Exactly solvable pieces for the spin-5/2 Heisenberg model on a modulated ruby lattice, J = (−3/4, 1/2, 1)

Spins 5/2 sit on an infinite ruby lattice with a periodic pattern of couplings. Its 2D cell has six sites (A1 to A3, B1 to B3), and B2(0,−1) is B2 shifted by (0,−1) cells. Each cell's twelve bonds form three symmetry classes:
class 1, J₁ = −3/4: A1–A2, A1–A3, A2–A3 (making triangles)
class 2, J₂ = 1/2: B1–B2, B1–B3, B2–B3 (making triangles)
class 3, J₃ = 1: A1–B1, A1–B2(0,−1), A2–B2(−1,0), A2–B3, A3–B1(−1,0), A3–B3(0,−1) (making hexagons)
H = Σ J Sᵢ·Sⱼ counts each bond once, with ħ = 1. Bound the ground-state energy per site, e.

Decimal bounds are rounded outwards (lower ones down, upper ones up). Gaps and percentages come from the printed numbers.

Let cₖ be the mean of ⟨S·S⟩ over class k. The classes have 1/2, 1/2 and 1 bonds per site, so e = −(3/8)c₁ + (1/4)c₂ + c₃. An operator inequality on a small piece, averaged over its symmetry copies, constrains c₁, c₂ and c₃ in any state. Minimizing e under such constraints gives a lower bound. A piece's sites are numbered as listed, and a sum of spins shares its letter with its quantum number.

Single bonds allow −35/4 ≤ c₁, c₂, c₃ ≤ 25/4, so e ≥ −425/32, with the optimum c = (25/4, −35/4, −35/4).

Stars.
(a) On the two-arm star {A1, B1, B2(0,−1)}, K = S₂+S₃ and T = S₁+K give S₁·K = (1/2)T(T+1) − (1/2)K(K+1) − 35/8, with minimum −15 at (K, T) = (5, 5/2) (next −25/2 at (4, 3/2), then −23/2 at (5, 7/2)). Its two bonds of class 3 give 2c₃ ≥ −15, which the last optimum's −35/2 violates.
(b) On the three-arm star {B1, A1, B2, A3(1,0)}, K = S₂+S₃+S₄ and T = S₁+K give S₁·K = (1/2)T(T+1) − (1/2)K(K+1) − 35/8, with minimum −85/4 at (K, T) = (15/2, 5) (next −75/4 at (13/2, 4), then −65/4 at (11/2, 3)). Its bonds 1–3 (class 2) and 1–2, 1–4 (class 3) give c₂ + 2c₃ ≥ −85/4, which the last optimum's −105/4 violates.
By c₁ ≤ 25/4, (a) and (b), e = (3/8)(−c₁) + (1/4)(2c₃) + (1/4)(c₂ + 2c₃) ≥ −75/32 − 15/4 − 85/16 = −365/32, now at c = (25/4, −25/4, −15/2).

Simplices.
(c) On the triangle {B1, B2, B3}, T = S₁+S₂+S₃ gives S₁·S₂ + S₁·S₃ + S₂·S₃ = (1/2)T(T+1) − 105/8, with minimum −51/4 at T = 1/2 (next −45/4 at 3/2, then −35/4 at 5/2). Its three bonds of class 2 give 3c₂ ≥ −51/4, which the last optimum's −75/4 violates.
By c₁ ≤ 25/4, (a) and (c), e = (3/8)(−c₁) + (1/2)(2c₃) + (1/12)(3c₂) ≥ −75/32 − 15/2 − 17/16 = −349/32, now at c = (25/4, −17/4, −15/2).

Complete multipartite pieces gain nothing, as c = (25/4, −17/4, −15/2) still satisfies the one inequality kept for these pieces: c₁ + c₂ + 2c₃ ≥ −30, from equal weights on the square {A1, B3, A2, B1} (opposite corners first).

Pieces with weighted inner bonds.
(d) On the 5-site piece {B1, A1, A3(1,0), B2, B3}, K = S₄+S₅, L = S₂+S₃+K and T = S₁+L give 6S₁·L + 5S₄·S₅ = 3T(T+1) − 3L(L+1) + (5/2)K(K+1) − 70, with minimum −595/4 at (K, L, T) = (2, 7, 9/2) and (3, 8, 11/2) (next −575/4 at (1, 6, 7/2) and (4, 9, 13/2)). Its bonds 1–4, 1–5, 4–5 (class 2) and 1–2, 1–3 (class 3), counted with their weights, give 17c₂ + 12c₃ ≥ −595/4, which the last optimum's −649/4 violates.
By c₁ ≤ 25/4, (a) and (d), e = (3/8)(−c₁) + (7/17)(2c₃) + (1/68)(17c₂ + 12c₃) ≥ −75/32 − 105/17 − 35/16 = −5825/544, now at c = (25/4, −235/68, −15/2).

Trial states give upper bounds.
Point the spins in a plane, with A1 at 0°, A2 at 310°, A3 at 330°, B1 at 215°, B2 at 165°, B3 at 95°, and turn them by 50° and 325° per cell along the two axes. Then c₁ = (25/12)cos 20° + (25/12)cos 30° + (25/12)cos 50°, c₂ = (25/12)cos 50° + (25/12)cos 70° + (25/12)cos 120° and c₃ = (25/12)cos 145° + (25/12)cos 160° + (25/12)cos 165°, so e ≤ −7.3369.
Put B1, B2 and B3 down and A1, A2 and A3 up in every cell. Then 0 of 3, 0 of 3 and 6 of 6 bonds are antiparallel, so c = (25/4, 25/4, −25/4) and e ≤ −225/32 = −7.03125.
On each antiparallel bond, with i up and j down, now apply exp(−2iθ SˣᵢSʸⱼ), and write s = sin θ, u = cos θ. These gates commute, and a partner of spin S shortens a site's mean spin by u^(2S). Summing 2S over a site's partners gives m = 10. With g = uᵐ⁻¹, a gated bond's ⟨S·S⟩ is multiplied by gᵢgⱼ + s(gᵢ + gⱼ), and any other's by u^(2S) for each partner that its ends don't share:
  c₁ = (25/4)u²⁰
  c₂ = (25/4)u²⁰
  c₃ = −(25/4)u¹⁸ − (25/2)su⁹
At s = 0.09, c ≈ (5.7618, 5.7618, −6.8934) and e ≤ −7.6136.

Each row keeps the pieces above it, except in the last column. Gaps run from the exact fractions above to the −7.6136 of the gated state, relative to its magnitude.
pieces added | inequalities kept for these pieces (the strongest for each left side) | e ≥ | gap | e ≥ from these and single bonds
single bonds | 6 | −13.2813 | 74% | −13.2813
stars | 9 | −11.4063 | 50% | −11.4063
simplices | 2 | −10.9063 | 43% | −12.1563
complete multipartite pieces | 1 | −10.9063 | 43% | −13.2813
pieces with weighted inner bonds | 42 | −10.7078 | 41% | −11.7337
The last column also rests on:
  21c₂ + 16c₃ ≥ −775/4, from weights 8 (1–2, 1–3, 1–4, 1–5) and 5 (4–5) on the 5-site piece {B1, A1, A3(1,0), B2, B3}
  for simplices, e = (3/8)(−c₁) + c₃ + (1/12)(3c₂) ≥ −75/32 − 35/4 − 17/16 = −389/32
  for pieces with weighted inner bonds, e = (3/8)(−c₁) + (17/21)c₃ + (1/84)(21c₂ + 16c₃) ≥ −75/32 − 85/12 − 775/336 = −7885/672
Of the inequalities kept in all rows together, 48 aren't printed above, as no bound in the table needs them.

So −10.7078 ≤ e ≤ −7.6136. The gated state leaves slack 0.4882 in c₁ ≤ 25/4, 1.2132 in (a) and 163.9798 in (d). Multiplied by 3/8, 7/17 and 1/68, that is 6%, 16% and 78% of the gap of 3.0942. With e ≤ −7.6136, single bonds and the lettered inequalities force c₁ ≥ −2.001; c₂ ≥ −4.250; −7.500 ≤ c₃ ≤ −4.207.